Density-matrix conditions for a complete bipartite graph of 2 and 5 sites in the Hubbard model

The seven sites have one orbital each, and the 10 bonds are 2–3, 1–3, 1–4, 1–5, 1–6, 1–7, 2–4, 2–5, 2–6 and 2–7. The Hamiltonian is H = −t Σ hᵢⱼ + U Σ nᵢ↑nᵢ↓, where hᵢⱼ = Σσ (c†ᵢσ cⱼσ + h.c.) hops along a bond. Here t = 1 and U = 6, so energies are in units of t.

We bound E₀, the lowest energy of this finite lattice model with five electrons and any spin, by minimizing ⟨H⟩ under conditions that every two-electron density matrix obeys. The dual solutions are verified in interval arithmetic.

Bounds are rounded outwards (lower ones down, upper ones up). Gaps, gains and their percentages come from the printed numbers.

The one-electron levels are ±3.162 and 0 (five times), so five free electrons leave an open shell, with three in the five orbitals at 0. The best determinant found gives E₀ ≤ −4.484 and a Lanczos vector of spin 1/2 over 735 determinants gives E₀ ≤ −4.963, a correlation energy of 0.479.

Averaged over spin rotations and the 240 permutations of the sites that preserve H, the one- and two-electron density matrices have 40 distinct entries, which fix ⟨H⟩ and are tied by ⟨Σnᵢ⟩ = 5 and ⟨c†c(Σnᵢ − 5)⟩ = 0. Condition D asks for ⟨A†A⟩ ≥ 0 for every combination A of products cc, which gives blocks of 28 singlet and 21 triplet pairs. Alone, it lets all 10 electron pairs take the ground state of two electrons with the one-body terms divided by 4. That energy is at least −1.3358 for a singlet and −0.7906 for a triplet, so E₀ ≥ 10×(−1.3358) = −13.3580. This puts 4.47 electrons in one orbital.

Q does the same for c†c†, and G for c†c less a constant, with 49 charge and 49 spin operators. T1 and T2 ask for ⟨A†A + AA†⟩ ≥ 0 with A made of ccc or of c†cc, in which three-electron terms cancel; T2 has 343 spin-½ and 147 spin-3/2 operators. Symmetry splits the blocks further.

conditions | largest block | seconds | E₀ ≥ | gap/correlation energy
DQ | 10 | 0.07 | −5.775 | 170%
DG | 13 | 0.1 | −5.370 | 85%
DQG | 13 | 0.1 | −5.351 | 81%
DQG + T1 | 22 | 0.2 | −5.294 | 69%
DQG + T2 terms within a bond | 15 | 0.2 | −5.351 | 81%
DQG + T2 terms on any two sites | 33 | 0.2 | −5.344 | 80%
DQG + T1 + T2 | 69 | 0.6 | −5.134 | 36%
DQG at Sᶻ = ½, without the spin average | 25 | 0.3 | −5.227 | 55%

The optima found violate the missing conditions by these lowest eigenvalues, for A with a unit vector of coefficients over distinct products of spin orbitals.

optimum | Q (singlet, triplet) | G (charge, spin) | T1 (spin ½, 3/2) | T2 (spin ½, 3/2)
D | −1.4, −1.4 | −1.4, −6.7 | −1.4, −1.4 | −6.7, −6.7
DQ | imposed | −0.064, −0.17 | −0.043, −0.044 | −0.18, −0.22
DG | −0.026, ≥ 0 | imposed | −0.032, −0.0046 | −0.051, −0.039
DQG | imposed | imposed | −0.018, ≥ 0 | −0.044, −0.043
DQG + T1 | imposed | imposed | imposed | −0.042, −0.043

A most violated T2 operator at the DQG optimum has 0.4%, 75.1% and 24.5% of its weight on one, two and three sites. Of the 0.217 that T1 and T2 gain together, T1 alone brings 26% and T2 within bonds 0%. Taking one block out of DQG lowers its unrounded bound by 2.186 for D's singlets, 0.323 for G's spin block, 0.079 for G's charge block, 0.019 for Q's singlets and 0.004 for D's triplets, and by under 0.001 for Q's triplets. Some of the uncertified optimal moments compare with the symmetry-averaged trial state's as follows.

moment | DQ | DQG | all five | trial state
⟨n₁⟩ | 0.566 | 0.549 | 0.537 | 0.491
⟨n₃⟩ | 0.774 | 0.780 | 0.785 | 0.804
⟨n₁↑n₁↓⟩ | 0.004 | 0.011 | 0.018 | 0.019
⟨n₃↑n₃↓⟩ | 0.002 | 0.006 | 0.009 | 0.012
⟨h₁₃⟩ | 0.589 | 0.567 | 0.561 | 0.555
⟨S₁·S₃⟩ | −0.098 | −0.065 | −0.063 | −0.042
natural occupation 2 | 0.731 | 0.754 | 0.759 | 0.792
natural occupation 3 | 0.731 | 0.754 | 0.759 | 0.792
natural occupation 4 | 0.731 | 0.754 | 0.759 | 0.792

As U varies, the first three rungs give these lower bounds.

U | best determinant | trial spin | E₀ ≤ | DQ | DG | DQG | last gap/correlation energy
−4 | −12.121 | 1/2 | −12.605 | −41.525 | −13.935 | −13.930 | 274%
1 | −5.878 | 1/2 | −5.916 | −6.048 | −5.963 | −5.963 | 124%
2 | −5.493 | 1/2 | −5.613 | −5.932 | −5.743 | −5.741 | 107%
4 | −4.895 | 1/2 | −5.209 | −5.826 | −5.498 | −5.489 | 89%
8 | −4.195 | 1/2 | −4.800 | −5.746 | −5.293 | −5.265 | 77%
16 | −3.664 | 1/2 | −4.489 | −5.693 | −5.158 | −5.101 | 74%